Two spinless fermions in a double well, in one dimension

Two spinless fermions (ħ = m = 1) move in the continuum on the whole line, in the potential v(x) = −3 exp(−(x + 1.5)²) − 3 exp(−(x − 1.5)²). They have the Gaussian repulsion w(r) = 4 exp(−r²). E is the lowest level, and E′ the second level.

Bounds, including those on v, orbital energies and Onsager's cost, are rounded outwards (lower ones down, upper ones up). Gaps come from the printed numbers.

Cutting the line at ±13 with Neumann conditions can only lower E, and v ≥ −0.001 outside. With one or two particles out there, their repulsion dropped and the rest bounded as below, the energy is at least −2.018 − 0.001 = −2.019 or −2 × 0.001 = −0.002. So a lower bound for |x| < 13 holds on the whole line, up to −2.019.

Inside the cuts, orbitals 1 to 4 have energies of at least −2.0172, −1.9296, −0.5471, −0.1584. Dropping w gives E ≥ −2.0172 − 1.9296 = −3.9468.

Onsager: w is positive definite, so the two particles with countercharges 0.6 and 0.6 at −1.5 and 1.5 have energy ≥ 0, self-terms included. In place of their repulsion, v gains 0.6w(|x + 1.5|) + 0.6w(|x − 1.5|), at a cost of ½(2 + 0.6² + 0.6²)w(0) + 0.36w(3) ≤ 5.441. The new levels inside the cuts give E ≥ −0.306 − 0.138 − 5.441 = −5.885, worse than dropping w.

A preliminary trial state gives E ≤ −3.9. Bazley's inequality w ≥ P[P(w + c)⁻¹P]⁻¹P − c holds for any projection P and shift c > 0. If P keeps the orbital products with energy under the cutoff −3.9 + c, all others stay at or above −3.9, and a finite matrix gives the bound. For the orbitals (1,2) alone, ⟨w⟩ ≈ 1.369 − 1.315 ≈ 0.054 would become 1/0.9686 − 1 ≈ 0.032 at c = 1. The cutoff −2.9 keeps one state and gives −3.915. The best trial state's main configurations in the first eight orbitals have these uncertified weights.
orbitals | energy | in that matrix's lowest state | in the best trial state
(1,2) | −2.0172 − 1.9296 = −3.9468 | 1.0000 | 0.9954
(2,3) | −1.9296 − 0.5471 = −2.4767 | left out | 0.0034
(3,4) | −0.5471 − 0.1584 = −0.7055 | left out | 0.0003
all others | – | under 0.0005 | 0.0009

Rayleigh–Ritz with walls at ±13 gives upper bounds, and gaps are relative to w's effect, 0.0405.
c | cutoff | Neumann states | lower | upper | gap | time
1 | −2.9 | 1 | −3.915 | −3.892 | 57% | 20 ms
1.5 | −2.4 | 3 | −3.9105 | −3.9010 | 23% | 20 ms
2 | −1.9 | 10 | −3.9090 | −3.9013 | 19% | 20 ms
3 | −0.9 | 26 | −3.9074 | −3.9029 | 11% | 30 ms
5 | 1.1 | 104 | −3.90642 | −3.90556 | 2.1% | 40 ms
10 | 6.1 | 377 | −3.906267 | −3.906254 | 0.032% | 0.13 s
So −3.906267 ≤ E ≤ −3.906254. The trial state has ⟨w⟩ ≈ 0.0314 and largest natural occupations 0.999, 0.999, 0.001, 0.001, with 1.00 and 1.00 particles nearest to x = −1.5 and 1.5.

The same method encloses the other states.
state | bound without w (inside the cuts) | main orbitals and weight | lower | upper | minus E
second level | −2.5643 | (1,3), 75% | −2.3384165 | −2.3384131 | [1.5678375, 1.5678539]
third level | −2.4767 | (2,3), 60% | −2.2004859 | −2.2004795 | [1.7057681, 1.7057875]

Other repulsions give:
w | E | E′ − E
0.4 exp(−r²) | [−3.94145, −3.94144] | [1.42733, 1.42737]
exp(−r²) | [−3.93430, −3.93429] | [1.47603, 1.47611]
2 exp(−r²) | [−3.92377, −3.92375] | [1.52468, 1.52479]
6 exp(−r²) | [−3.89189, −3.89187] | [1.58552, 1.58558]